Two electrons in a prolate quantum dot

Two electrons in a trap with frequencies 1.8, 1.8 and 1 have the relative Hamiltonian H = p² + ¼[3.24(x² + y²) + z²] + λ/r on ℝ³, in oscillator units, with λ = 6. E₁ ≤ E₂ ≤ … are its triplet levels that are even in z, with angular momentum 1 about that axis.

Bounds, including ρ, are rounded outwards (lower ones down, upper ones up). Gaps come from the printed numbers.

At λ = 0, the levels (i + ½) + 1.8(j + 1), with i even and j = 1, 3, …, begin with 4.1 at (0, 1), 6.1 at (2, 1), 7.7 at (0, 3), 8.1 at (4, 1), 9.7 at (2, 3), 10.1 at (6, 1) and 11.3 at (0, 5). The tangent 6/r ≥ 9/2.38 − 3r²/2.38³ takes 0.8901 off each squared trap frequency, leaving modes 0.3315 and 1.5329. So E₁ ≥ 7.013 from 3.7815 + 0.5 × 0.3315 + 2 × 1.5329 and E₂ ≥ 7.676 from 3.7815 + 2.5 × 0.3315 + 2 × 1.5329.

Trial functions are rᵏ Y(l, m = 1) exp(−0.325r²), with θ the angle from the z axis and |l| ≤ k ≤ D. H sends rᵏ to [l(l + 1) − k(k + 1)]rᵏ⁻² + λrᵏ⁻¹ + (1.3k + 1.95)rᵏ + (0.3875 − 0.56 cos²θ)rᵏ⁺², and between l = 1, 3 and 5, cos²θ has diagonal 1/5, 7/15, 19/39 and couplings √(8/175) and √(40/693).

Levels rise with λ, and if Eₙ₊₁ ≥ ρ, a state with mean η < ρ and variance σ² proves Eₙ ≥ η − σ²/(ρ − η). So start from E₇ ≥ 11.3, and raise λ while the Ritz value of E₆ (D = 28) stays under that.
λ | Ritz values just below η | η − σ²/(ρ − η) | from here on
3.3 | 7.54, 9.27, 9.53, 10.96 | 11.2315 − (8.7×10⁻¹¹)/(11.3 − 11.2315) | E₆ ≥ 11.231
3.9 | 6.43, 7.79, 9.49, 9.83 | 11.1744 − (6.6×10⁻¹²)/(11.231 − 11.1744) | E₅ ≥ 11.174
6 | 7.50, 8.67, 10.23 | 10.8329 − (9.8×10⁻¹³)/(11.174 − 10.8329) | E₄ ≥ 10.832

At λ = 6, take ρ = 10.832. On the lowest three Ritz vectors, each negative eigenvalue μ of H − ρ against (H − ρ)² gives one of Lehmann's lower bounds ρ + 1/μ, from E₃ down. E₁'s gap is relative to its Coulomb shift 3.40.
D | functions | E₃ | E₂ | E₁ | σ² for E₁ | gap | time
4 | 6 | [8.54, 10.86] | [7.46, 9.15] | ≤ 7.557 | 0.19 | – | 7 ms
6 | 12 | [8.98, 10.55] | [8.08, 8.75] | [7.472, 7.504] | 0.038 | 0.94% | 10 ms
8 | 20 | [9.60, 10.32] | [8.625, 8.678] | [7.4956, 7.4974] | 0.0044 | 0.053% | 20 ms
12 | 42 | [10.213, 10.236] | [8.66695, 8.66728] | [7.4968343, 7.4968409] | 2.1×10⁻⁵ | 0.00019% | 20 ms
16 | 72 | [10.23438, 10.23456] | [8.6672153, 8.6672166] | [7.496839245, 7.496839262] | 5.2×10⁻⁸ | 5.0×10⁻⁷% | 40 ms
For E₁ alone, ρ = 7.676 would have served too. E₁'s trial state has weights 0.7799, 0.1989, 0.0198, 0.0013 in l = 1, 3, 5, 7, and under 0.0001 in each other l.